Rydberg blockade on a 49-site patch of the honeycomb lattice, at detuning Δ = 4

49 atoms sit on a triangular grid of spacing 1 (dots are empty):
 .   .   .   1   .   2   .   .   .   .
   .   .   .   3   4   .   5   6   .
 .   .   .   7   .   8   9   .  10   .
  11  12   .  13  14   .  15  16   .
17   .  18  19   .  20  21   .   .   .
  22  23   .  24  25   .  26  27   .
 .   .  28  29   .  30  31   .  32  33
  34  35   .  36  37   .  38  39   .
 .   .  40  41   .  42  43   .  44   .
   .  45   .   .  46   .  47   .   .
 .   .   .   .   .  48  49   .   .   .
A radius of 1.9 blockades 165 pairs. No such pair may be doubly excited. In units of half the Rabi frequency, H = −Σ σˣᵢ − Δk on the allowed configurations, where k counts excited atoms and Δ = 4. Bound the lowest energy E₀.

Bounds, including those on Hψ/ψ, ⟨k⟩ and the cliques' levels, are rounded outwards (lower ones down, upper ones up). Widths come from the printed bounds.

Keeping the blockade only inside the cliques {1,3,4,7}, {2}, {5,6,10}, {8,13,14,20}, {9,15,16,21}, {11,12,17}, {18,22,23,28}, {19,24,25,29}, {26,30,31,38}, {27,32,33,39}, {34}, {35,40,41,45}, {36}, {37,42,43,46}, {44}, {47,48,49} enlarges the space, which can only lower the energy. Each clique is then a superatom whose drive grows as √size, with lowest level −(4 + √(16 + 4×4))/2 > −4.829, −(4 + √(16 + 4×3))/2 > −4.646 and −(4 + √(16 + 4×1))/2 > −4.237, so E₀ ≥ −9×4.829 − 3×4.646 − 4×4.237 = −74.347. Keeping it inside the larger parts {1…24} and {25…49}, with 4272 and 6319 states, certified diagonalization gives E₀ ≥ −33.919 − 38.130 = −72.049.

Off-diagonal elements are ≤ 0, so E₀ ≥ min Hψ/ψ for any ψ > 0 (Barta). The N(k) configurations with k excitations leave at most F(k) atoms free to be excited. Take ψ = 1.5ᵏ. Then Hψ/ψ (last column) is lowest for an excited set that leaves the most free:
k | N | F | −k/1.5 − 4k − 1.5F ≥
0 | 1 | 49 | −73.5
1 | 49 | 45 | −72.17
2 | 1011 | 42 | −72.34
3 | 11,556 | 38 | −71
4 | 81,070 | 35 | −71.17
5 | 365,853 | 31 | −69.84
6 | 1,084,294 | 28 | −70
7 | 2,122,590 | 24 | −68.67
8 | 2,736,474 | 21 | −68.84
9 | 2,308,745 | 18 | −69
10 | 1,266,861 | 14 | −67.67
11 | 449,103 | 12 | −69.34
12 | 101,185 | 8 | −68
13 | 13,890 | 6 | −69.67
14 | 1077 | 4 | −71.34
15 | 44 | 1 | −71.5
16 | 1 | 0 | −74.67
So this ψ gives E₀ ≥ −74.67. From above, ψ = 12ᵏ weights the rows by N×144ᵏ, mostly k = 14 (3.8%), k = 15 (22.4%) and k = 16 (73.4%). The unrounded weights give ⟨k⟩ ≥ 15.688, so E₀ ≤ −(4 + 2/12)⟨k⟩ ≤ −65.36.

Now let ψ be any function of k. Barta gives E₀ ≥ −70.54 if every ratio r(k) = ψ(k+1)/ψ(k) has F(k)r(k) ≤ 70.54 − 4k − k/r(k−1). Rounding each down:
  r(0) = 70.54/49 → 1.4395
  r(1) = (70.54 − 4 − 1/1.4395)/45 → 1.4632
  r(2) = (70.54 − 8 − 2/1.4632)/42 → 1.4565
  r(3) = (70.54 − 12 − 3/1.4565)/38 → 1.4863
  then 1.4813, 1.5214, 1.5212, 1.5807, 1.5942, 1.6052, 1.7364, 1.6837, 1.9266, 1.9653, 1.8541, 2.4498
and finally 70.54 − 64 − 16/2.4498 ≈ 0.0089 ≥ 0. This is a tridiagonal eigenproblem with squared off-diagonals (k+1)F(k) = 49, 90, 126, 152, 175, 186, 196, 192, 189, 180, 154, 144, 104, 84, 60, 16. Rayleigh's upper bound replaces F(k) by its mean (k+1)N(k+1)/N(k), giving 49, 82.5, 103, 112, 113, 107, 95.9, 82.5, 68.3, 54.9, 42.9, 32.4, 23.2, 15.2, 9.19, 5.82.

Barta's and Rayleigh's bounds, each optimized separately, with parameters counted after symmetry and widths relative to the 1.37 that driving provably gains below −64:
  ψ(k), from the two tridiagonal eigenvalues (16 parameters, 0.4 s): [−70.54, −65.37], 377%

Elsewhere ψ(k) gives [−10.29, −9.14] at Δ = −4, [−26.16, −19.41] at Δ = 0, [−44.72, −34.65] at Δ = 2 and [−320.83, −320.29] at Δ = 20. For large Δ the ends approach −16Δ − 16/Δ and −16Δ − 5.82/Δ.